A lower bound from overlapping impurity models for an acyclic C₁₂H₁₄ non-Kekulé diradical in the Hubbard model

The molecule is C₁₂H₁₄, with the SMILES [CH2]C(=C)C(C=C)=C(C=C)C([CH2])=C. Its 12 carbons, numbered in that order, have one π orbital each, and the 11 bonds are 1–2–3, 4–5–6, 7–8–9, 10–11, 2–4, 4–7, 7–10 and 10–12. The Hamiltonian is H = −t Σ hᵢⱼ + U Σ nᵢ↑nᵢ↓, where hᵢⱼ = Σσ (c†ᵢσ cⱼσ + h.c.) hops along a bond. Here t = 1 and U = 2, so energies are in units of t.

We bound E₀, the lowest energy of this finite lattice model with 12 π electrons, by writing H as small impurity models plus free electrons.

Bounds are rounded outwards (lower ones down, upper ones up). Gaps and their percentages come from the printed numbers.

The Hückel levels are ±2.268, ±1.714, ±1.216, ±1.141, ±0.371 and 0 (twice), so 12 free electrons leave an open shell, with two in the two orbitals at 0. The best determinant found, which breaks spin symmetry with |n↑ − n↓| up to 0.71, gives −8.245 and a Lanczos vector of spin 0 over 853,776 determinants gives E₀ ≤ −8.924. The difference, 0.679, serves as the correlation energy.

Let P be the spin-summed density matrix of free electrons at a temperature τ. For τ = 0.5, the best of seven tried for single atoms, the chemical potential is 0.00 and the occupations, each rounded from its full value, are 1.98, 1.94, 1.84, 1.81, 1.35, 1.00 (×2), 0.65, 0.19, 0.16, 0.06 and 0.02. In P, atom i is tied to just one other orbital, its bath fᵢ ∝ Σ Pᵢⱼcⱼ over j ≠ i. Since 2n↑n↓ = (n − 1)² + (n − 1), we take from H, for each atom, the two-orbital piece (nᵢ − 1)² − vΣσ(c†ᵢσfᵢσ + h.c.), with fᵢ normalized. What remains has no interaction, and the lowest energies of all the parts add up to a lower bound, although the fᵢ overlap. A piece's lowest energy is 0.5 − √(0.25 + 4v²). Below, fᵢ is row i of 100P, rounded and without its smallest entries, for the first of the equivalent atoms; v is tuned; and the slack is the piece's mean in the symmetry-averaged trial state less its bound.

atoms | fᵢ ∝ | v | energy ≥ | slack
1, 3, 11, 12 | 57c₂ − 8c₅ − 7c₇ | 0.24 | −0.1932 | 0.108
2, 10 | 57c₁ + 57c₃ + 42c₄ − 8c₆ − 5c₈ − 4c₁₀ | 0.98 | −1.5228 | 0.073
4, 7 | 50c₅ + 47c₇ + 42c₂ − 9c₉ − 7c₁₁ − 7c₁₂ | 0.45 | −0.5296 | 0.109
5, 8 | 66c₆ + 50c₄ − 8c₁ − 8c₃ − 7c₈ − 5c₁₀ | 0.61 | −0.8185 | 0.048
6, 9 | 66c₅ − 9c₇ − 8c₂ + 3c₉ | 0.36 | −0.3766 | 0.053

The 12 pieces add up to at least −7.2678. H's one-body matrix less theirs has eigenvalues e = ±0.93412, ±0.31440, ±0.08514, ±0.07032, ±0.00203 and 0 (twice), and the remainder is Σ e(n − 1) over those orbitals. With 12 electrons Σ e(n − 1) is at least −2.813, so E₀ ≥ −2.813 − 7.2678 = −10.0808. The 12 pieces' slacks add up to 0.998, which is 86% of the 1.1568 between this and the upper bound.

With P unrounded, τ sets how far the baths reach. A piece can also be a bond with its baths (orthogonalized to it and each other), any one-body terms and tuned shares of U. Each bound is found and verified in about 0.09 s for atoms and 0.5 s for bonds, and gaps are shares of the correlation energy.

τ | neighbours' share of Σ Pᵢⱼ², i ≠ j | E₀ ≥ from 12 atoms | gap | E₀ ≥ from 11 bonds | gap
0.1 | 89% | −10.437 | 223% | −9.204 | 41%
0.2 | 93% | −10.237 | 193% | −9.212 | 42%
0.3 | 95% | −10.089 | 172% | −9.236 | 46%
0.5 | 97% | −10.070 | 169% | −9.222 | 44%
0.7 | 99% | −10.158 | 182% | −9.203 | 41%
1 | 99% | −10.272 | 199% | −9.206 | 42%
2 | 99.9% | −10.431 | 222% | −9.314 | 57%

At τ = 0.7, the 14 connected triples with their baths (up to six orbitals, 23 s) give E₀ ≥ −9.046, a gap of 18%. Without baths, the bounds and gaps are −13.420 (662%) for atoms, −11.698 (409%) for bonds, −10.372 (213%) for triples and −9.442 (76%) for connected sets of four. At best, −9.046 ≤ E₀ ≤ −8.924. At other U, the best of those temperatures give:

U | best determinant | E₀ ≤ | τ | E₀ ≥ from atoms | gap | τ | E₀ ≥ from bonds | gap
0.5 | −12.053 | −12.109 | 0.1 | −12.383 | 489% | 0.1 | −12.150 | 73%
1 | −10.711 | −10.927 | 0.2 | −11.520 | 275% | 0.1 | −11.028 | 47%
4 | −5.076 | −6.157 | 0.7 | −7.758 | 148% | 1 | −6.581 | 39%
8 | −2.695 | −3.540 | 2 | −4.954 | 167% | 2 | −3.914 | 44%